The ¹F terms of f⁸ with a reversed quadrupole force: a test of Hund's first rule by pair counting

Eight electrons occupy the 14 states of one l = 3 shell, without spin–orbit coupling. They interact with the Slater–Condon parameters F₂ = −20, F₄ = 9 and F₆ = 1 (F₂ = F²/225, F₄ = F⁴/1089, F₆ = F⁶/7361.64, and F⁰ is dropped). Bound E, the lowest of the four ¹F terms, and compare it with the term that Hund's rules pick.

Bounds are rounded outwards (lower ones down, upper ones up), and the certificate's collected terms down. Gaps and percentages come from the printed numbers.

H = Σ V_λ n_λ, where n_λ counts the pairs of orbital angular momentum λ, and the V_λ for λ = 0, 1, … are
¹S: 60 F₂ + 198 F₄ + 1716 F₆ = 2298
³P: 45 F₂ + 33 F₄ − 1287 F₆ = −1890
¹D: 19 F₂ − 99 F₄ + 715 F₆ = −556
³F: −10 F₂ − 33 F₄ − 286 F₆ = −383
¹G: −30 F₂ + 97 F₄ + 78 F₆ = 1551
³H: −25 F₂ − 51 F₄ − 13 F₆ = 28
¹I: 25 F₂ + 9 F₄ + F₆ = −418
Hund's term ⁷F occurs once and contains the determinant with m = 3, …, −3 up and m = 3 down. That has n₀ = 1/7, n₁ = 24/7, n₂ = 5/7, n₃ = 8, n₄ = 9/7, n₅ = 88/7 and n₆ = 13/7, so E(⁷F) = −8043.

Minimizing ⟨H⟩ over mean n_λ ≥ 0, under conditions that every state obeys, bounds E from below. Of the 28 pairs, spin 0 makes Y = n₁ + n₃ + n₅ = S(S + 1)/2 + 3·8·6/8 = 18 triplets. L = 3 fixes X = 2 n₁ + 6 n₂ + 12 n₃ + 20 n₄ + 30 n₅ + 42 n₆ at 12 + 8·6·12 = 588. So E ≥ −29158, at n₁ = 93/7, n₅ = 33/7 and n₆ = 10. The squares of the charge and spin multipoles of rank k ≤ 6 can't be negative: G_k = 8 + 2 Σ R_k n_λ ≥ 0 and G′_k = 24 + 2 (Σ_(λ odd) − 3 Σ_(λ even)) R_k n_λ ≥ 0, with the 6j symbol R_k = 7(−1)^λ{3 3 λ; 3 3 k}. The six holes form pairs too. In a channel of w = 2λ + 1 (singlet) or 3(2λ + 1) (triplet) states, reordering the operators counts h_λ = n_λ + w(1 − 2·8/14) ≥ 0 of them, so n₀ ≥ 1/7, n₁ ≥ 9/7, n₂ ≥ 5/7, n₃ ≥ 3, n₄ ≥ 9/7, n₅ ≥ 33/7 and n₆ ≥ 13/7. With v particles unpaired (the seniority), the quasi-spin Casimir gives n₀ = (8 − v)(8 − v)/28. The levels divide into 1 with v = 4 and 3 with v = 6, so n₀ ≤ 4/7.

Each step imposes the violated condition that raises the bound most. Only the closest runners-up are named, and bounds come from the unrounded minima.
1. G₆ = 8 + (1716 n₀ − 1287 n₁ + 715 n₂ − 286 n₃ + 78 n₄ − 13 n₅ + n₆)/858 is −12.0 there. Imposing G₆ ≥ 0 gives E ≥ −18977, at n₁ ≈ 7.66, n₂ ≈ 4.37, n₅ ≈ 10.34 and n₆ ≈ 5.63. In its place, G′₁ (which was −43) would give −20816, n₄ ≥ 9/7 would give −24689 and G₃ (which was −6.7) would give −26418.
2. Imposing n₄ ≥ 9/7 gives E ≥ −15880, at n₁ ≈ 7.41, n₂ ≈ 3.78, n₄ = 9/7, n₅ ≈ 10.59 and n₆ ≈ 4.93. In its place, G₃ (which was −6.7) would give −18039, n₃ ≥ 3 would give −18133 and G′₃ (which was −4.0) would give −18414.
3. G₃ = 8 − (6 n₀ + 3 n₁ − n₂ − 3 n₃ − n₄ + 3 n₅ − n₆)/3 is −6.67 there. Imposing G₃ ≥ 0 gives E ≥ −14942, at n₁ ≈ 6.26, n₂ = 295/98, n₃ = 10/3, n₄ = 9/7, n₅ ≈ 8.40 and n₆ = 559/98. In its place, n₃ ≥ 3 would give −15035.
4. Imposing n₀ ≥ 1/7 gives E ≥ −14608, at n₀ = 1/7, n₁ ≈ 6.27, n₂ ≈ 2.75, n₃ = 7/2, n₄ = 9/7, n₅ ≈ 8.23 and n₆ ≈ 5.82.
Now all 19 hold. For a certificate, subtract the conditions with rounded multipliers, collect terms, and give all 28 pairs the lowest coefficient:
H ≥ H − 849.2 G₆ − 2409 h₄ − 140.8 G₃ − 2332 h₀ − 929.1 (Y − 18) − 23.46 (X − 588)
≥ 26028.70 − 1450.80 n₀ − 1451.42 n₁ − 1451.36 n₂ − 1451.36 n₃ − 1451.34 n₄ − 1451.24 n₅ − 1451.25 n₆
≥ 26028.70 − 28·1451.42 ≥ −14612. The unrounded certificate, which isn't printed, proves the stronger −14608.

The best ¹F vector in 92 determinants, with n_λ ≈ 0.17, 3.66, 2.79, 5.92, 2.51, 8.42, 4.53, gives E ≤ −8120. Its excess of 6492 over −14612 comes from the certificate's terms (multiplier times value in the unrounded state), led by 2409·1.23 for h₄ (46%), 849.2·3.30 for G₆ (43%) and 140.8·4.79 for G₃ (10%). The linear program (2 ms) leaves a gap of 155% of 4188, the spread of the pair energies. For O cubic in the fermion operators, O†O + OO† ≥ 0 has no three-body part. These T1 and T2 conditions (0.1 s) raise the bound to −11865 (gap 89%).
So −3822 ≤ E − E(⁷F) ≤ −77, with the lower bound from the run with T1 and T2, whose own certificate isn't printed. The trial state proves that ⁷F isn't the ground term.

Lower and upper bounds on the lowest term of each of these types, measured from ⁷F:
term | how many | linear program | + T1, T2 | at most
¹S | 4 | −6847 | −4256 | −533
¹P | 1 | −6800 | −4017 | 1832
¹D | 6 | −6706 | −4154 | −665
¹F | 4 | −6565 | −3822 | −77
¹G | 8 | −6378 | −3377 | −1851
¹H | 4 | −5903 | −2790 | −244
¹I | 7 | −5275 | −2062 | −488
¹K | 3 | −4543 | −1192 | 1653
¹L | 4 | −3705 | −137 | 1033